A donor with three different masses

The masses along x, y and z are 1, 1.25 and 4. In effective atomic units H = ½p_x² + 0.4p_y² + 0.125p_z² − 1/r. Enclose E, the lowest level with even parity under x → −x, odd parity under y → −y and odd parity under z → −z, in the 3D continuum.

Bounds are rounded outwards (lower ones down, upper ones up). Gaps and percentages come from the printed numbers.

Lowering every inverse mass to 0.25 leaves a Coulomb level with n = 3, so E ≥ −1/(2·0.25·3²) ≥ −0.2223. The kinetic energy contains 0.125(p_x² + p_y² + p_z²) and 0.275(p_x² + p_y²). Each can take part of the charge, as a Coulomb problem in 3 and 2 dimensions with n ≥ 3 and 3/2. Shares in the ratio 2.25 : 1.2375 give E ≥ −1/6.975 ≥ −0.1434. From above, the trial function r² e^(−λr) with nℓ, abs(m) = 3d, 1 has ⟨H⟩ = (83/280)λ² − (1/3)λ, and λ = 0.56 gives E ≤ −0.0937.

To prove E ≥ ε, show that H − ε has no negative eigenvalue. For a share t of the kinetic energy, write H − ε = [t(p² + λ²)/2 − 1/r] + W. The bracket is diagonal in the Sturmians, which are Coulomb functions with the common exponent λ and ⟨1/r⟩ = 1. Its entries are tλn − 1, with n = radial nodes + ℓ + 1, so only the first few are negative. W is a sum of squares ‖Xψ‖². Projecting each Xψ on a few Sturmians can only lower it, and leaves a finite matrix (Bazley–Fox).

Take t = 0.25, λ = 0.95 and ε = −0.1129, so that W = 0.375p_x² + 0.275p_y² + 0.0000875. Drop the last term, which is positive. Let c₁ to c₈ be ψ's coefficients on (nℓ, abs(m)) = (3d, 1), (4d, 1), (5d, 1), (5g, 3), (5g, 1), (6d, 1), (6g, 3), (6g, 1). The bracket is nonnegative on all others, and on these it gives
  −0.2875c₁² − 0.05c₂² + 0.1875c₃² + 0.1875c₄² + 0.1875c₅² + 0.425c₆² + 0.425c₇² + 0.425c₈².
Projected on n ≤ 5, the term in p_x² adds
  0.1484(c₁ + (2√6/15)c₂ − (√21/21)c₃ − √2 c₄ + (√14/7)c₅ − (√14/35)c₆ − (√5/5)c₇ + (√35/35)c₈)²
  + 0.1425(c₂ − (√21/14)c₆ − (√30/4)c₇ + (√210/28)c₈)².
The term in p_y² adds
  0.3309(c₁ + (17√6/114)c₂ − 0.1149c₃ + (25√2/76)c₄ + 0.5275c₅ − (2√14/133)c₆ + (5√5/76)c₇ + 0.1668c₈)²
  + 0.3506(c₂ + (9√14/119)c₃ − (√3/102)c₄ − (√21/238)c₅ − (4√21/119)c₆ + (5√30/68)c₇ + 0.4567c₈)²
  + 0.2371(c₃ − (√42/108)c₄ − (√6/36)c₅ + (√6/4)c₆ − (√105/54)c₇ − (√15/18)c₈)²
  + 0.1451(c₄ + (√10/10)c₇)²
  + 0.1451(c₅ + (√10/10)c₈)²
  + 0.1306(c₆)²
  + 0.1306(c₇)²
  + 0.1306(c₈)².
The sum has the diagonal 0.192, 0.503, 0.464, 0.702, 0.468, 0.671, 0.940, 0.706. Eliminating c₈ down to c₁ gives the pivots 0.706, 0.938, 0.660, 0.457, 0.672, 0.431, 0.364, 0.0081. With no negative pivots, E ≥ −0.1129.

Now every square is projected on n ≤ N + 1 and ℓ ≤ max ℓ + 1. The upper bound is Rayleigh–Ritz's on n ≤ N, with its own λ, and both are checked in interval arithmetic.
N | max ℓ | functions | λ | t | lower | upper | gap/binding | seconds, given λ
3 | 2 | 1 | 0.95 | 0.25 | −0.114 | −0.0936 | 0.20 | 0.05
4 | 3 | 2 | 0.85 | 0.24 | −0.1118 | −0.0937 | 0.18 | 0.08
5 | 4 | 5 | 0.9 | 0.25 | −0.10400 | −0.1019 | 0.020 | 0.07
7 | 6 | 14 | 0.9 | 0.25 | −0.103243 | −0.10299 | 0.0025 | 0.08
9 | 8 | 30 | 1 | 0.2 | −0.103162 | −0.103132 | 2.9e-4 | 0.1
12 | 11 | 70 | 1 | 0.2 | −0.1031504 | −0.1031468 | 3.5e-5 | 0.1
16 | 12 | 154 | 1.2 | 0.14 | −0.10314862 | −0.103148435 | 1.8e-6 | 0.2
22 | 14 | 336 | 1.5 | 0.091 | −0.103148529 | −0.103148518 | 1.1e-7 | 0.5
The binding energy obeys 0.103148518 ≤ −E ≤ 0.103148529, and relative gaps use its lower end. The earlier lower bounds fall short of the best upper one by 116% (heaviest mass), 39% (split charge) and 9.5% (the worked projection).

At N = 12 and ε = −0.1031504, W = 0.4p_x² + 0.3p_y² + 0.025p_z² + 0.0031504. Without the term in p_x², the bound is −0.130; without p_y², the bound is −0.189; without p_z², the bound is −0.1105.

Keeping only the lowest angular momenta, at N = 12 and the same λ, with t searched afresh:
max ℓ | its weight in ψ at N = 22 (uncertified) | lower | upper
2 | 0.8951 | −0.1130 | −0.0937
4 | 0.0968 | −0.10394 | −0.1020
6 | 0.0075 | −0.103213 | −0.10303
8 | 5.3e-4 | −0.1031544 | −0.1031386

The best Ritz function's moments (uncertified), with the first trial's in brackets, are ⟨1/r⟩ ≈ 0.206 (0.187), ⟨x²⟩ ≈ 7.76 (6.38), ⟨y²⟩ ≈ 20.1 (19.1), ⟨z²⟩ ≈ 9.60 (19.1), ⟨p_x²⟩ ≈ 0.0375 (0.0448), ⟨p_y²⟩ ≈ 0.129 (0.134) and ⟨p_z²⟩ ≈ 0.261 (0.134).

Varying the mass along z:
mass along z | binding at least | at most
1.2 | 0.06602 | 0.06603
2.8 | 0.09163 | 0.09165
4 | 0.10314 | 0.10315
5.6 | 0.11417 | 0.11419

The sector's lowest level of H + gp_z² is concave in g, and its slope is the mean ⟨p_z²⟩. So the chords between lower bounds at ±g and E ≤ −0.103148518 enclose that mean.
g | lower at g | lower at −g | mean ≥ | ≤
0.04 | −0.094163272 | −0.115796833 | 0.224 | 0.317
0.004 | −0.102121964 | −0.104209986 | 0.2566 | 0.2654
0.0004 | −0.103044338 | −0.103253069 | 0.26045 | 0.26138